Casimir inequalities for the spin-(½, 5/2, ½) Heisenberg chain of linked isosceles triangles

Each cell n ∈ ℤ has spins aₙ, bₙ and cₙ of lengths ½, 5/2 and ½ (ħ = 1), and

H = Σₙ [2 (aₙ·bₙ + bₙ·cₙ) − 3 aₙ·cₙ + 4 cₙ·aₙ₊₁].

Bound the ground-state energy per cell, e, in exact rationals by adding angular momenta.

Bounds and percentage ranges are rounded outwards (lower ends down, upper ends up), but a fraction's decimal after ≈ is rounded to the nearest. The gap and percentages come from the printed bounds.

Averaged over n, let x = ⟨aₙ·bₙ + bₙ·cₙ⟩/2, y = ⟨aₙ·cₙ⟩ and z = ⟨cₙ·aₙ₊₁⟩, so that e = 4x − 3y + 4z. A block here is two groups of spins, with one coupling inside each and one between them. The pairs in a group of total length A add up to [A(A + 1) − Σs(s + 1)]/2, and groups of lengths A ≥ B have a scalar product in [−B(A + 1), AB]. A block's lowest level, averaged over its images under the lattice's symmetries, is a linear inequality on the means, and a linear program combines these.

Single bonds give x ≥ −7/4, y ≤ 1/4 and z ≥ −3/4, so e ≥ −7 − 3/4 − 3 = −43/4 = −10.75.

Blocks of three spins:
- c₁·(b₁ + a₂) ≥ −½×(3 + 1), so x + z ≥ −2 (the last optimum had −5/2).
Then e = 4(x + z) − 3y ≥ −8 − 3/4 = −35/4 = −8.75. An optimal point is x = −7/4, y = 1/4, z = −1/4. Such blocks of four, five or six gain nothing in x, y and z alone.

All two-group blocks of up to six among seven consecutive spins (ordered a₁, b₁, c₁, a₂, …), with 12 unknowns, stay at −35/4.

From above, take products of blocks in which two groups at full length are coupled to their least total spin. The projection theorem gives the moments, and a bond between blocks has their product. Periods of 1, 2 and 3 cells were searched.
- Single spins, repeated every two cells: point a₁, c₁, b₂ up and b₁, a₂, c₂ down. Then x = −5/4, y = 1/4 and z = −1/4, so e ≤ −27/4 = −6.75.
- Pairs, repeated every two cells: couple b₁ with a₁ to total spin 2, pointing up, so that ⟨a₁·b₁⟩ = −7/4, ⟨bᶻ₁⟩ = 7/3 and ⟨aᶻ₁⟩ = −1/3; likewise b₂ with c₂, pointing down; point a₂ up and c₁ down. Then x = (−2×7/4 − 2×7/6)/4 = −35/24, y = 1/6 and z = (−1/4 − 1/9)/2 = −13/72, so e ≤ −127/18 ≈ −7.0556.
- Up to five spins, repeated every two cells: couple b₁ with a₁ + c₁ (spin 1) to total spin 3/2, pointing up, so that, for example, ⟨a₁·b₁⟩ = −7/4, ⟨bᶻ₁⟩ = 21/10 and ⟨aᶻ₁⟩ = −3/10; likewise b₂ with a₂ + c₂, pointing down. Then x = −7/4, y = 1/4 and z = −9/100, so e ≤ −811/100 = −8.11.

Numerically, locally translation-invariant density matrices on 8 spins certify e ≥ −8.575 (4 s for the best cluster tried), and a matrix-product state of bond dimension 32 certifies e ≤ −8.540 (2 s). The gap between the rational bounds −35/4 and −811/100 is 0.640, about 7.5% of |e| ≈ 8.540. By the numerical bounds, the rational lower bound's own error is 27 to 33% of that gap.

The matrix-product state has x = −1.673, y = 0.237 and z = −0.284 (uncertified). Its excess over −35/4 is the sum of each inequality's slack times its multiplier:

inequality | slack | multiplier | product
x + z ≥ −2 | 0.043 | 4 | 0.172
y ≤ 1/4 | 0.013 | 3 | 0.039

These products, from the rounded means, add up to 0.211.

With coupling J on the z bonds, e = 4x − 3y + Jz. The inequalities above give:

J | optimal x, y, z | e ≥
0 to 4 | −7/4, 1/4, −1/4 | −31/4 − (1/4)J
4 to 12 | −5/4, 1/4, −3/4 | −23/4 − (3/4)J